Saturation field of competing exchange on a bond-depleted kagome lattice, J = (−1, 1, 0.5)

Spins 1/2 sit on an infinite kagome lattice with 1/6 of its bonds removed. Its 2D cell has nine sites (A1 to A3, B1 to B6), and B4(0,−1) is B4 shifted by (0,−1) cells. Each cell's 15 bonds form three symmetry classes:
class 1, J₁ = −1: A1–B1, A1–B3, A2–B2, A2–B4(0,−1), A3–B5(−1,1), A3–B6 (making three-site paths)
class 2, J₂ = 1: A1–A2(1,0), A1–A3(1,0), A2–A3 (making triangles)
class 3, J₃ = 0.5: B1–B2, B1–B5, B2–B5, B3–B4, B3–B6, B4–B6 (making triangles)
H = Σ J Sᵢ·Sⱼ − h Σ Sᶻᵢ counts each bond once, with ħ = 1. Bound h*, the least h at which the fully polarized state is a ground state.

Bounds are rounded outwards (lower ones down, upper ones up), and a tiny safety margin can shift even round values. Gaps come from the printed bounds.

Let p₁, p₂, p₃ average the singlet projector Π = 1/4 − S·S by class, and n average ν = 1/2 − Sᶻ. A cell's energy exceeds the polarized state's by 6p₁ − 3p₂ − 3p₃ + 9hn. Since 0 ≤ Πᵢⱼ ≤ νᵢ + νⱼ, and the antiferromagnetic couplings sum to 2 at A1 and 1 at B1, h* ≤ 2.

Give a magnon, or one flipped spin, the amplitudes u = −5, 5, 0, −3, 3, −3, 3, 0, 0 on A1, A2, A3, B1, B2, B3, B4, B5, B6 in every cell. A bond's Π is then (Δu)²/2, and by class Σ(Δu)² is 4 × 2² = 16, 2 × 5² + 10² = 150 and 4 × 3² + 2 × 6² = 108. So h* ≥ (−16 + 150 + 0.5 × 108)/(2 × 86) = 47/43 > 1.093.

A search for compact bound states of two, three or four magnons found none that beats one magnon.

Spread the coefficients of 6p₁ − 3p₂ − 3p₃ + 9hn over a cluster to make an operator W, perhaps with added terms whose weights cancel over equivalent places. If W ≥ 0, then summing its symmetry copies shows that no state lies below the polarized one, so h* ≤ h. Here is one of 12 clusters tried with tuned weights, the best trade-off of bound and simplicity in its size range:
I, B1 with its three neighbours and two further sites: B1, B2, B5, A1, A2(1,0), A3(1,0)
The table has the best h at which a search by Newton's method certified each, to 0.001, with the number of free weights in brackets.
cluster | sites | equal weights | tuned weights | added pair terms | added three-site terms | gap relative to 1.093 | seconds
I | 6 | 1.501 | 1.094 (8) | 1.094 (16) | 1.094 (20) | 0.091% | 0.5

At h = 1.1, number the sites of I from 1 to 6 and share out these weights evenly:
Π, class 1, total 6: 6 over 1–4
Π, class 2, total −3: −1 over 4–5; −1 over 4–6; −1 over 5–6
Π, class 3, total −3: −1 over 1–2; −1 over 1–3; −1 over 2–3
ν, A sites, total 3.3: 0.28 over 4; 1.51 over 5; 1.51 over 6
ν, B sites, total 6.6: 3.58 over 1; 1.51 over 2; 1.51 over 3
With 1 to 6 flipped spins, W's lowest levels are 0.0075, 0.020, 1.5, 3.5, 6.2, 9.9. Interval Cholesky factorization proves W ≥ 0.0074 outside the polarized state, where it vanishes, so h* ≤ 1.1. The table's 1.094 comes from a separate certificate at that h, with the weights tuned to seven decimals.

The best upper bound is the table's entry for I with tuned weights, whose certificate isn't printed. So 1.093 ≤ h* ≤ 1.094. The two sides are only 0.001 apart.